Quantum free energy of a double well coupled linearly to an oscillator at T = 1/2

With ħ and Boltzmann's constant 1, H = (p_x² + p_y²)/2 + V on the whole plane, and V = −2x² + (−(1/4)x + y)² + (1/4)x⁴. Bound F = −T ln Z, where Z = tr e^(−H/T).

Bounds are rounded outwards (lower ones down, upper ones up), and the gaps between them come from the printed numbers, unless stated otherwise.

Expanded, V = (1/4)x⁴ − (31/16)x² − (1/2)xy + y².

Take a Gaussian state centred at (11/6, 7/15) with covariances [1/5, 1/30; 1/30, 2/5] in position and [30/23, −2/23; −2/23, 18/23] in momentum. By Wick, ⟨x⁴⟩ ≈ 15.4504, ⟨x²⟩ ≈ 3.56111, ⟨xy⟩ ≈ 0.88889 and ⟨y²⟩ ≈ 0.6178, so ⟨H⟩ ≈ 1.0435 + 3.8626 − 6.8997 − 0.4444 + 0.6178 ≈ −1.8202. The covariances' product has eigenvalues (n + ½)² = (98 − 3√10)/345, (98 + 3√10)/345, and those Bose occupations give the entropy S = Σ[(n + 1)ln(n + 1) − n ln n] ≈ 0.2646. Any state has ⟨H⟩ − TS ≥ F (Gibbs–Bogoliubov), so F ≤ −1.9525.

Oscillator states |n,m⟩ of frequencies 18/7 and 10/7 about (13/7, 3/7) have ⟨H⟩ ≈ 0.056713n² + 2.6009n + 1.4143m − 1.9152, whose lowest values are −1.915, −0.501, 0.742, 0.913, 2.157, 2.328. By Peierls's inequality their Boltzmann factors sum to at most Z, so all those with n, m ≤ 17 together give F ≤ −1.9481.

From below, V = (15/112)x² − (1/2)xy + y² − 841/196 + P with P = (1/4)(x² − 29/7)² ≥ 0. Dropping P lowers every level, and leaves a harmonic well with floor −841/196, Hessian [15/56, −1/2; −1/2, 2] and ω² = 0.1339, 2.1340. The floor plus Σ T ln(2 sinh(ω/2T)), about −4.2908 − 0.1450 + 0.7027, gives F ≥ −3.7331.

Golden–Thompson, tr e^(A+B) ≤ tr e^A e^B, puts F above its classical value: Z ≤ (T/2π) ∫e^(−V/T). The first factor is 0.079577, and interval arithmetic puts the integral at most 4815.4, so F ≥ −2.9743.

Jensen's inequality for paths about their centroid (Feynman–Hibbs) smears V with variance 1/(12T) = 1/6 into (1/4)x⁴ − (27/16)x² − (1/2)xy + y² − 13/96. The same formula then bounds Z from below, with an integral of at least 1046.37, so F ≤ −2.2110.

Another split, picked for its gap in a larger basis, is V = (17/16)x² − (1/2)xy + y² − 9 + P with P = (1/4)(x² − 6)². Now keep P, and let Π project on the harmonic well's states of few quanta. The levels of ΠHΠ bound F from above. Replacing P by the smaller PΠ(ΠPΠ)⁻¹ΠP (Bazley–Fox) bounds it from below, and changes only finitely many harmonic levels, so the rest sum exactly. Gaps are relative to the estimated mean energy above V's minimum, Δ ≈ 2.17.
quanta | states | F ≥ | F ≤ | gap/Δ | time
1 | 3 | −5.439 | −0.081 | 247% | <0.01 s
2 | 6 | −4.318 | −0.975 | 154% | <0.01 s
4 | 15 | −2.643 | −2.042 | 28% | 0.02 s
6 | 28 | −2.348 | −2.285 | 2.9% | 0.01 s
8 | 45 | −2.332 | −2.307 | 1.2% | 0.02 s
12 | 91 | −2.3251 | −2.3240 | 0.051% | 0.05 s
16 | 153 | −2.324894 | −2.324841 | 0.0024% | 0.1 s
22 | 276 | −2.3248806 | −2.3248795 | 5.1×10⁻⁵% | 0.3 s
With 45 states the first levels lie in [−1.947, −1.939], [−1.95, −1.91], [−0.58, −0.52], [−0.57, −0.50], [0.24, 0.29], [0.49, 0.67]. With the first split, 45 states would leave an unrounded gap of 28% of Δ. That split's harmonic bound beats the first row's lower bound.

These are the bounds on F over a range of temperatures, with each simple method's parameters chosen anew.
T | harmonic: F ≥ | classical: F ≥ | 276 states | Gaussian: F ≤ | Peierls: F ≤ | Hibbs: F ≤
1 | −4.765 | −3.375 | [−3.027, −3.026] | −2.274 | −2.266 | −3.005
1/2 | −3.734 | −2.975 | [−2.325, −2.324] | −1.952 | −1.948 | −2.211
1/4 | −3.396 | −3.137 | [−2.116, −2.115] | −1.919 | −1.916 | −1.654
1/8 | −3.284 | −3.395 | [−2.029, −2.028] | −1.918 | −1.916 | −0.731